Exactly solvable pieces for the spin-1/2 Heisenberg model on a bond-depleted simple cubic lattice, J = (−1/2, 1, 1/2)

Spins 1/2 sit on an infinite simple cubic lattice with 2/9 of its bonds removed. Its 3D cell has three sites (A1, A2, B), and B(1,−1,0) is B shifted by (1,−1,0) cells. Each cell's seven bonds form three symmetry classes:
class 1, J₁ = −1/2: A1–B, A1–B(1,−1,0), A2–B, A2–B(1,−1,0) (making one-dimensional strands)
class 2, J₂ = 1: A1–A2(1,0,−1), A1–A2(0,1,−1) (making chains)
class 3, J₃ = 1/2: A1–A2(0,0,−1) (making dimers)
H = Σ J Sᵢ·Sⱼ counts each bond once, with ħ = 1. Bound the ground-state energy per site, e.

Decimal bounds are rounded outwards (lower ones down, upper ones up). Gaps and percentages come from the printed numbers.

Let cₖ be the mean of ⟨S·S⟩ over class k. The classes have 4/3, 2/3 and 1/3 bonds per site, so e = −(2/3)c₁ + (2/3)c₂ + (1/6)c₃. An operator inequality on a small piece, averaged over its symmetry copies, constrains c₁, c₂ and c₃ in any state. Minimizing e under such constraints gives a lower bound. A piece's sites are numbered as listed, and a sum of spins shares its letter with its quantum number.

Single bonds allow −3/4 ≤ c₁, c₂, c₃ ≤ 1/4, so e ≥ −19/24, with the optimum c = (1/4, −3/4, −3/4).

Stars.
(a) On the two-arm star {A1, A2(1,0,−1), A2(0,1,−1)}, K = S₂+S₃ and T = S₁+K give S₁·K = (1/2)T(T+1) − (1/2)K(K+1) − 3/8, with minimum −1 at (K, T) = (1, 1/2) (next 0 at (0, 1/2), then 1/2 at (1, 3/2)). Its two bonds of class 2 give 2c₂ ≥ −1, which the last optimum's −3/2 violates.
(b) On the three-arm star {A1, A2(0,0,−1), A2(1,0,−1), A2(0,1,−1)}, K = S₂+S₃+S₄ and T = S₁+K give S₁·K = (1/2)T(T+1) − (1/2)K(K+1) − 3/8, with minimum −5/4 at (K, T) = (3/2, 1) (next −3/4 at (1/2, 0), then 1/4 at (1/2, 1)). Its bonds 1–3, 1–4 (class 2) and 1–2 (class 3) give 2c₂ + c₃ ≥ −5/4, which the last optimum's −9/4 violates.
By c₁ ≤ 1/4, (a) and (b), e = (2/3)(−c₁) + (1/6)(2c₂) + (1/6)(2c₂ + c₃) ≥ −1/6 − 1/6 − 5/24 = −13/24, now at c = (1/4, −1/2, −1/4).

Complete multipartite pieces gain nothing, as c = (1/4, −1/2, −1/4) still satisfies both inequalities kept for these pieces: 4c₁ ≥ −2, from equal weights on the square {A1, A2, B, B(1,−1,0)} (opposite corners first); and 2c₁ + 2c₂ ≥ −2, from equal weights on the square {A1, A1(1,−1,0), A2(1,0,−1), B(1,−1,0)} (opposite corners first).

Trial states give upper bounds.
Put the whole cell up, reversing with each step along the third axis. Then 0 of 4, 2 of 2 and 1 of 1 bonds are antiparallel, so c = (1/4, −1/4, −1/4) and e ≤ −3/8 = −0.375.
On each antiparallel bond of class 2, with i up and j down, now apply exp(−2iθ SˣᵢSʸⱼ), and write s = sin θ, u = cos θ. These gates commute, and a partner of spin S shortens a site's mean spin by u^(2S). Summing 2S over a site's partners gives m = 2 (A1, A2) and 0 (B). With g = uᵐ⁻¹, a gated bond's ⟨S·S⟩ is multiplied by gᵢgⱼ + s(gᵢ + gⱼ), and any other's by u^(2S) for each partner that its ends don't share:
  c₁ = (1/4)u²
  c₂ = −(1/4)u² − (1/2)su
  c₃ = −(1/4)u⁴
At s = 0.34, c ≈ (0.2211, −0.3810, −0.1955) and e ≤ −0.4339.

Each row keeps the pieces above it, except in the last column. Gaps run from the exact fractions above to the −0.4339 of the gated state, relative to its magnitude.
pieces added | inequalities kept for these pieces (the strongest for each left side) | e ≥ | gap | e ≥ from these and single bonds
single bonds | 6 | −0.7917 | 82% | −0.7917
stars | 13 | −0.5417 | 25% | −0.5417
complete multipartite pieces | 2 | −0.5417 | 25% | −0.7917
Of the inequalities kept in all rows together, eleven aren't printed above, as no bound in the table needs them.

So −0.5417 ≤ e ≤ −0.4339. The gated state leaves slack 0.0289 in c₁ ≤ 1/4, 0.2380 in (a) and 0.2925 in (b). Multiplied by 2/3, 1/6 and 1/6, that is 18%, 37% and 45% of the gap of 0.1078. With e ≤ −0.4339, single bonds and the lettered inequalities force c₁ ≥ 0.088; −0.500 ≤ c₂ ≤ −0.213.